Moment hierarchy for a compass–Γ-type model on a four-coordinated tetragonal net, K = (−1, −1), Γ = 0.2

Spins 1/2 with Pauli matrices σ = (X, Y, Z) sit on an infinite four-coordinated tetragonal net. Its 3D cell has eight sites (A1 to A8), and A4(0,0,1) is A4 shifted by (0,0,1) cells. Each cell's 16 bonds form two symmetry classes:
class 1, K₁ = −1: x-bonds A1–A3, A2–A4(0,0,1), A5–A7(0,0,1), A6–A8(0,0,−1); y-bonds A1–A3(0,0,1), A2–A4, A5–A7, A6–A8 (making chains)
class 2, K₂ = −1: z-bonds A1–A2, A1–A5, A2–A6(0,0,3), A3–A4(0,1,−1), A3–A7(1,0,1), A4–A8(1,0,0), A5–A6, A7–A8(0,1,1) (making chains)
H = Σ K σᵞᵢσᵞⱼ + Γ Σ (σᵅᵢσᵝⱼ + σᵝᵢσᵅⱼ) counts each bond once, with Γ = 0.2. Here γ is the bond's own axis, and α and β are the other two. Bound the ground-state energy per site, e.

Bounds and proved ranges are rounded outwards (lower ends down, upper ends up). Gaps and percentages come from the printed numbers.

Let k₁, k₂ be the means of ⟨σᵞσᵞ⟩ over each class and g₁, g₂ those of ⟨σᵅσᵝ + σᵝσᵅ⟩ over each class. Then e = −k₁ − k₂ + 0.2 g₁ + 0.2 g₂. A symmetry that permutes the bonds' axes permutes X, Y and Z with them, by a rotation that includes time reversal if the permutation is odd. One bond is diagonal in Bell states, with levels 1, 1, −1.4, −0.6. Term by term, e ≥ −2 × 1.4 = −2.8000.

Any state bounds e from above. These repeat a unit along the given cell vectors, perhaps with commuting or disjoint gates on top, so that interval arithmetic can evaluate them on the infinite lattice.
optimized unit | repeated by | e ≤
16 unentangled spins | (1,1,0) (1,−1,−1) (0,0,1) | −1.0307
eight spins with 16 commuting gates exp(−iθSᶻSᶻ), one a bond, in local axes | (1,0,0) (0,1,0) (0,0,1) | −1.1804
one 16-site cluster | (1,0,0) (0,1,0) (0,0,2) | −1.1353
one 16-site cluster joined by two 4-site, two 3-site and one 2-site gate | (1,0,0) (0,1,0) (0,0,2) | −1.1860

The matrix ⟨P†Q⟩ over any list of operators is positive semidefinite in every state. A ground state averaged over symmetries keeps its energy, so entries can be equated under translations and 16 point operations, and many vanish or coincide by spin symmetries and time reversal. Optimizing over the remaining entries, or moments, is a semidefinite program, whose dual certificate is verified in interval arithmetic. The list is centred on A1, with 1 included, and reach is the sum of an operator's sites' distances from the centre, in bonds. For example, with A1, A3, A3(0,0,1), A2 as sites 0 to 3, the matrix's real part includes
P \ Q | X₀ | X₁ | Y₃ | iZ₀Y₂ | iZ₀Z₁
X₀ | 1 | k₁ | (1/2)g₂ | k₁ | (1/2)g₁
X₁ | k₁ | 1 | ⟨X₁Y₃⟩ | 0 | (1/2)g₁
Y₃ | (1/2)g₂ | ⟨X₁Y₃⟩ | 1 | 0 | 0
iZ₀Y₂ | k₁ | 0 | 0 | 1 | ⟨Z₁Y₂⟩
iZ₀Z₁ | (1/2)g₁ | (1/2)g₁ | 0 | ⟨Z₁Y₂⟩ | 1

rung | operators added (how many) | moments | e ≥ | relative gap to −1.1860 | uncertified k₁, k₂, g₁, g₂ | seconds
1 | X, Y, Z to reach 1 (15); H's own bond strings to reach 1 (12) | 14 | −1.5217 | 28% | 0.51, 0.64, −1.00, −0.88 | <0.1
2 | X, Y, Z to reach 2 (51) | 94 | −1.5217 | 28% | 0.51, 0.64, −1.00, −0.88 | <0.1
3 | other Pauli strings on bonds to reach 1 (24) | 94 | −1.3838 | 17% | 0.45, 0.63, −0.74, −0.79 | <0.1
4 | products of spins two steps apart to reach 2 (162) | 731 | −1.3613 | 15% | 0.43, 0.64, −0.72, −0.72 | 0.4
5 | three-spin products to reach 2 (162) | 731 | −1.3558 | 14% | 0.43, 0.64, −0.70, −0.74 | 0.4
6 | H's own bond strings to reach 3 (48); other Pauli strings on bonds to reach 3 (96); three-spin products to reach 3 (486) | 2738 | −1.3097 | 10% | 0.40, 0.65, −0.69, −0.64 | 8
Three-spin products live on connected triples.

Starting from rung 5's −1.3558, each group of operators is either dropped or extended by one shell, and the extensions' gains were used to choose rung 6:
operators | e ≥ if dropped | next reach (how many) | moments | e ≥ if extended
X, Y, Z | −1.3558 | 3 (141) | 2855 | −1.3226
H's own bond strings | −1.3558 | 3 (48) | 1613 | −1.3519
other Pauli strings on bonds | −1.3558 | 3 (96) | 1892 | −1.3279
products of spins two steps apart | −1.3789 | not run | – | –
three-spin products | −1.3613 | 3 (486) | 2738 | −1.3098
Dropping products of spins two steps apart costs most, 0.0231 or 14% of that rung's gap. Of the extensions that were run, that of three-spin products gains most, 0.046 or 27% of that rung's gap. Adding other Pauli strings on bonds gained 0.1379 at first, but none of that is lost by dropping them now.

Rung 6 raises the −2.8000 found by hand to −1.3097, with a separate certificate that isn't printed. So −1.3097 ≤ e ≤ −1.1860, which is 0.1553 to 0.2790 below the unentangled state's −1.0307. Diagonalizing 16 sites with periods (1,0,0) (0,1,0) (0,0,2) gives an uncertified −1.2072. Minimizing and maximizing a mean under rung 5 and e ≤ −1.1860 bounds it too.
symmetry-averaged mean | rung 6, uncertified | best trial state | proved range
k₁ | 0.397 | 0.264 | 0.084 to 0.647
k₂ | 0.646 | 0.814 | 0.225 to 0.953
g₁ | −0.691 | −0.312 | not run
g₂ | −0.641 | −0.228 | −1.312 to 0.484

At other values of Γ, rung 5 and a state with commuting gates, its repeating unit and angles chosen afresh for each row, give these bounds, beside the rung's uncertified means:
Γ | e ≥ | e ≤ | relative gap | k₁ | k₂ | g₁ | g₂
−0.4 | −1.7472 | −1.5172 | 15% | 0.48 | 0.55 | 0.93 | 0.86
−0.2 | −1.4018 | −1.2337 | 14% | 0.47 | 0.61 | 0.88 | 0.75
0 | −1.1659 | −1.1211 | 4.0% | 0.35 | 0.81 | 0.00 | 0.00
0.4 | −1.6747 | −1.3661 | 23% | 0.44 | 0.56 | −0.82 | −0.87
0.6 | −2.0256 | −1.6577 | 22% | 0.43 | 0.52 | −0.88 | −0.92
1 | −2.7674 | −2.2520 | 23% | 0.40 | 0.47 | −0.93 | −0.97